Weighted Anderson clusters for a spin-(½, 1, 1) Heisenberg strip with three sites, three triangles and three squares per cell

Each cell n ∈ ℤ has spins aₙ, bₙ and cₙ of lengths ½, 1 and 1 (ħ = 1), and

H = Σₙ [aₙ·bₙ + aₙ·cₙ + aₙ·aₙ₊₁ + bₙ·cₙ + bₙ·cₙ₊₁ + cₙ·aₙ₊₁ + cₙ·bₙ₊₁].

Bound the ground-state energy per cell, e, by sharing each coupling among its copies in a finite cluster, equally and then optimally.

Gaps come from the printed, rounded bounds.

If the translates of K add up to H, then e is at least K's lowest level. All bounds are verified and rounded outwards. On the consecutive sites a₁, b₁, c₁, a₂, b₂, c₂ (written a₁…c₂), equal shares give

K = (1/2) (a₁·b₁ + a₂·b₂ + a₁·c₁ + a₂·c₂ + b₁·c₁ + b₂·c₂) + a₁·a₂ + b₁·c₂ + c₁·a₂ + c₁·b₂.

The lowest sectors of K begin at −5.725 for total spin 0 (9 multiplets), −5.142 for 1 (21), −3.806 for 2 (21) and −1.704 for 3 (13). So e ≥ −5.725.

The lowest multiplet has ⟨a₁·b₁⟩ = −0.63 and ⟨a₂·b₂⟩ = 0.37; ⟨a₁·c₁⟩ = 0.36 and ⟨a₂·c₂⟩ = −0.50; ⟨b₁·c₁⟩ = −1.05 and ⟨b₂·c₂⟩ = −1.19. To first order, moving part of a positive coupling to a copy with a higher mean raises the level. Optimizing and rounding gives

K = a₂·b₂ + 0.5 a₁·c₁ + 0.5 a₂·c₂ + a₁·a₂ + 0.75 b₁·c₁ + 0.25 b₂·c₂ + b₁·c₂ + c₁·a₂ + c₁·b₂.

The lowest sectors of K begin at −5.480 for total spin 0, −5.078 for 1, −3.905 for 2 and −1.904 for 3. So e ≥ −5.480.

Matrix-product states of bond dimension χ give e ≤ −3.862 (χ = 2), −4.161 (χ = 4), −4.282 (χ = 8), −4.327 (χ = 16), −4.347 (χ = 32) and −4.351 (χ = 48). For 7 of the 12 clusters tried, picked by their results, the table has the lower bound with equal shares, that level's total spin, and the bound with optimized shares. A gap is the distance to −4.351 as a fraction of |e| ≈ 4.351.

cluster | spins | states | equal shares | total spin | gap | optimized | gap | time
b₁…a₃ | 6 | 324 | −5.471 | 0 | 26% | −5.465 | 26% | 0.04 s
a₁…a₃ | 7 | 648 | −5.344 | ½ | 23% | −5.242 | 20% | 0.08 s
b₁…b₃ | 7 | 972 | −5.301 | 1 | 22% | −4.843 | 11% | 0.1 s
c₁…c₃ | 7 | 972 | −5.018 | 1 | 15% | −4.829 | 11% | 0.1 s
a₁…b₃ | 8 | 1944 | −4.915 | ½ | 13% | −4.660 | 7.1% | 0.2 s
a₁…c₃ | 9 | 5832 | −4.908 | ½ | 13% | −4.654 | 7.0% | 0.8 s
b₁…b₄ | 10 | 17496 | −4.818 | 3/2 | 11% | −4.575 | 5.1% | 2 s

So −4.575 ≤ e ≤ −4.351. The lower bound comes from the row b₁…b₄, by a separate certificate that is not printed. Optimized, a₁…b₃ already beats the −4.818 of ten spins with equal shares.

On b₁…b₄, the rounded shares below, listed from left to right, prove e ≥ −4.576. This cluster's −4.575 in the table above uses the shares before rounding. At the optimum, some state of the lowest level gives all copies of a term one mean. The means are uncertified.

term | copies' means at equal shares | new shares | common mean at the optimum | trial state
aₙ·bₙ | 0.41, 0.21, −0.58 | 0.43, 0.38, 0.19 | −0.002 | 0.0002
aₙ·cₙ | −0.66, −0.46 | 0.54, 0.46 | −0.208 | −0.213
aₙ·aₙ₊₁ | 0.02, −0.55 | 0.49, 0.51 | −0.415 | −0.344
bₙ·cₙ | −1.40, −1.09, −1.19 | 0.02, 0.56, 0.42 | −1.227 | −1.233
bₙ·cₙ₊₁ | −1.37, −1.33 | 0.4, 0.6 | −1.314 | −1.216
cₙ·aₙ₊₁ | −0.72, −0.26, 0.24 | 0.07, 0.51, 0.42 | −0.148 | −0.168
cₙ·bₙ₊₁ | −1.20, −1.17, −1.18 | 0.2, 0.43, 0.37 | −1.260 | −1.178

With coupling J on cₙ·bₙ₊₁, the cluster a₁…c₂ has these rounded best shares. The upper bounds use χ ≤ 16.

J | equal-share bound | shares of aₙ·bₙ | aₙ·cₙ | bₙ·cₙ | e ≥ | e ≤
0.25 | −4.520 | 0.2, 0.8 | 0.5, 0.5 | 0.7, 0.3 | −4.233 | −3.602
0.5 | −4.901 | 0, 1 | 0.25, 0.75 | 0.75, 0.25 | −4.646 | −3.801
1.5 | −6.602 | −0.1, 1.1 | 0.3, 0.7 | 0.5, 0.5 | −6.358 | −4.961
2 | −7.512 | 0, 1 | 0.5, 0.5 | 0.5, 0.5 | −7.271 | −5.667